Certified correlations of the spin-(½, 1) Heisenberg chain

Each cell n ∈ ℤ has spins aₙ and bₙ of lengths ½ and 1 (ħ = 1), and

H = Σₙ [aₙ·bₙ + bₙ·aₙ₊₁].

Bound the mean of O = aₙ·aₙ₊₁, averaged over n, in every ground state, and then other correlations.

Bounds are rounded outwards (lower ones down, upper ones up). Widths come from the printed bounds.

The spectrum of O runs from −0.75 to 0.25. A matrix-product state of bond dimension χ = 32 has energy at most U = −1.45409 per cell. A ground state of H is a trial state for H + tΣₙO, so if that operator's energy is at least L(t), then t⟨O⟩ ≥ L(t) − U.

For t = 1, that operator is the sum of the translates of

K = 0.16 a₁·b₁ + 0.82 a₂·b₂ + 0.02 a₃·b₃ + 0.82 b₁·a₂ + 0.18 b₂·a₃ + 0.5 a₁·a₂ + 0.5 a₂·a₃.

The lowest sectors of K begin at −1.290 for total spin ½, −1.300 for 3/2 and −1.302 for 5/2. So ⟨O⟩ ≥ (−1.302 + 1.45409)/1 ≥ 0.152.

For t = −2, take

K = 0.45 a₂·b₂ + 0.55 a₃·b₃ + 0.55 b₁·a₂ + 0.45 b₂·a₃ − 2 a₂·a₃.

The lowest sectors of K begin at −1.479 for total spin 0, −1.699 for 1 and −1.9092 for 2. So ⟨O⟩ ≤ (−1.910 + 1.45409)/(−2) ≤ 0.228.

Averaged over translations, any state's density matrix on the consecutive sites a₁, b₁, a₂, b₂, a₃, b₃, a₄, b₄, a₅ (written a₁…a₅) has equal marginals on its first and last seven spins. Minimizing the energy over all such matrices, at round values of t picked with hindsight from the optimization below, gives:

t | L(t) | ⟨O⟩
−0.5 | −1.551 | ≤ 0.194
−0.2 | −1.4922 | ≤ 0.191
−0.1 | −1.4733 | ≤ 0.193
0.1 | −1.4364 | ≥ 0.176
0.2 | −1.4185 | ≥ 0.177
0.5 | −1.368 | ≥ 0.172

With t optimized for each side (in places only coarsely), and shown rounded, the interval closes as follows. Each row rests on separate certificates, which are not printed. At infinite t, H drops out, which leaves a bound on O alone, such as an end of its spectrum. Widths are fractions of the operator's spectral range.

best cluster tried of each length, by L(0) | L(0) | best t found (lower, upper) | ⟨O⟩ | width | time
a₁…b₂ | −1.50001 | 0.69, −∞ | 0.128 to 0.25 | 12% | 0.09 s
b₁…b₃ | −1.476 | 0.71, −1.5 | 0.137 to 0.227 | 9.0% | 0.1 s
a₁…b₃ | −1.4626 | 0.50, −0.87 | 0.170 to 0.222 | 5.2% | 0.2 s
b₁…b₄ | −1.4562 | 0.33, −0.36 | 0.173 to 0.199 | 2.6% | 0.4 s
a₁…b₄ | −1.4561 | 0.302, −0.36 | 0.175 to 0.199 | 2.4% | 1 s
a₁…a₅ | −1.45466 | 0.173, −0.20 | 0.178 to 0.191 | 1.3% | 23 s

Without any U, a₁…a₅ allows −0.468 to 0.25; with U = −0.99999 (χ = 1), −0.123 to 0.25; with U = −1.4475 (χ = 2), 0.160 to 0.205; with U = −1.4539 (χ = 4), 0.177 to 0.192.

The same method bounds other means. The last two columns, from the density matrix that gives L(0) and from the trial state, are uncertified.

operator | spectral range | proved on a₁…a₅ | width | at L(0) | trial state
aₙ·bₙ | 1.5 | −0.748 to −0.707 | 2.7% | −0.727 | −0.727
aₙ·aₙ₊₁ | 1 | 0.178 to 0.191 | 1.3% | 0.184 | 0.183
bₙ·bₙ₊₁ | 3 | 0.846 to 0.875 | 0.97% | 0.861 | 0.857
aₙ·bₙ₊₁ | 1.5 | −0.343 to −0.298 | 3.0% | −0.321 | −0.315
aₙ·aₙ₊₂ | 1 | 0.100 to 0.131 | 3.1% | 0.116 | 0.110
bₙ·bₙ₊₂ | 3 | 0.675 to 0.740 | 2.2% | 0.709 | 0.691
aₙ·bₙ₊₂ | 1.5 | −0.310 to −0.231 | 5.3% | −0.275 | −0.254
aₙ·aₙ₊₃ | 1 | 0.063 to 0.139 | 7.6% | 0.112 | 0.093
bₙ·bₙ₊₃ | 3 | 0.594 to 0.774 | 6.0% | 0.708 | 0.648

These averages over n have consequences. The spins aₙ and bₙ are entangled for at least some n, as −0.707 < −0.5, the limit for separable states.